The spin of six strongly repelling electrons on a seven-site cluster with 17 bonds

The seven sites have one orbital each, and the 17 bonds are 1–2–…–7, 1–3, 1–4, 1–6, 1–7, 2–6, 2–7, 3–6, 3–7, 4–6, 4–7 and 5–7. The Hamiltonian is H = −Σ tᵢⱼhᵢⱼ + U Σ nᵢ↑nᵢ↓, where hᵢⱼ = Σσ (c†ᵢσ cⱼσ + h.c.) hops along a bond. The hopping tᵢⱼ is 1.5 on 5–6 and 5–7, and 1 on the other bonds.

This finite Hubbard model holds six electrons, and E(S) is its lowest energy with total spin S. Which spin does the ground state have at large U, and from which U on can that be proved?

Each U that suffices for the proof is rounded up, as are bounds marked ≤. Ratios come from the printed numbers.

The one-electron levels are −5.2675, −0.9565, 0.2014, 1 (twice), 1.6894 and 2.3332. The fully polarized state fills the lowest six, for an energy of −2.3332 at any U. There is one hole, and the product of the matrix elements −t is negative around the loop through sites 1, 2 and 3, so Nagaoka's sign condition fails. Let T be the hopping, P project on states with no doubly occupied site, and Q = 1 − P. At U = ∞ only PTP is left.

S | multiplets in P | in Q | lowest of T | lowest of PTP
0 | 35 | 455 | −12.0452 | −3.127888
1 | 63 | 525 | −11.2466 | −3.112302
2 | 35 | 105 | −9.2901 | −2.977752
3 | 7 | 0 | −2.3332 | −2.333213

The singlet wins at U = ∞, and since that state feels no repulsion, its energy E* ≈ −3.127888 is an upper bound at every U. For another spin, let γ be the height of PTP above E*, and κ the depth of T below E*, so that Q(H − E*)Q ≥ U − κ. With B = QTP, the Schur complement shows that this spin lies above E* once U > κ + ‖B(PTP − E*)⁻¹B†‖, and more crudely once U > κ + ‖B‖²/γ. For S = 1 the crude value is about 8.1187 + 33.22/0.015586. Keeping all of QHQ gives the exact U at which the spin passes E*. Each value is rounded up and verified (0.2 s in all), and covers every larger U. S = 3 has no states in Q, and stays above E*.

S | κ | γ | ‖B‖² | U that suffices: crude | with the resolvent | with all of QHQ
1 | 8.1187 | 0.015586 | 33.22 | 2140 | 1840 | 1830
2 | 6.1622 | 0.150136 | 25.38 | 176 | 153 | 145

So the ground state is a singlet for every U ≥ 1830. The crude test asks for 1.17 times that, and the resolvent for 1.01 times. The singlet's own energy is lower at finite U, and an upper bound found at one U holds for all smaller U. Using it in place of E* extends the proof a step at a time.

from U | E(0) ≤ | first other spin to reach it | proved down to U
1830 | −3.1448 | 1 | 878
878 | −3.1631 | 1 | 562
562 | −3.1829 | 1 | 404
404 | −3.2044 | 1 | 310
310 | −3.2276 | 1 | 247
247 | −3.2529 | 1 | 203
203 | −3.2798 | 1 | 170
170 | −3.3090 | 1 | 145

Together these prove S = 0 for all U ≥ 145, where we stop. Uncertified values of E(S) − E*, for the spins that depend on U, are:

U | S = 0 | S = 1 | S = 2
10 | −2.613 | −2.443 | −1.864
20 | −1.467 | −1.338 | −0.930
50 | −0.604 | −0.547 | −0.294
100 | −0.306 | −0.268 | −0.070
200 | −0.154 | −0.127 | 0.044
500 | −0.062 | −0.041 | 0.109
1000 | −0.031 | −0.013 | 0.130

Other electron numbers N < 7 go the same way.

N | E* | other S | κ | γ | ‖B‖² | U with the resolvent | with all of QHQ
2 | −8.7047 (S = 0) | 1 | −2.4807 | 2.4807 | 0.00 | 0 | 0
3 | −8.6324 (S = 1/2) | 3/2 | −2.6098 | 2.6098 | 0.00 | 0 | 0
4 | −7.5587 (S = 0) | 1 | 3.7314 | 0.1328 | 27.94 | 201 | 193
4 | the same | 2 | −2.5361 | 2.5361 | 0.00 | 0 | 0
5 | −5.6234 (S = 1/2) | 3/2 | 4.6667 | 0.1701 | 27.65 | 159 | 151
5 | the same | 5/2 | −1.6008 | 1.6008 | 0.00 | 0 | 0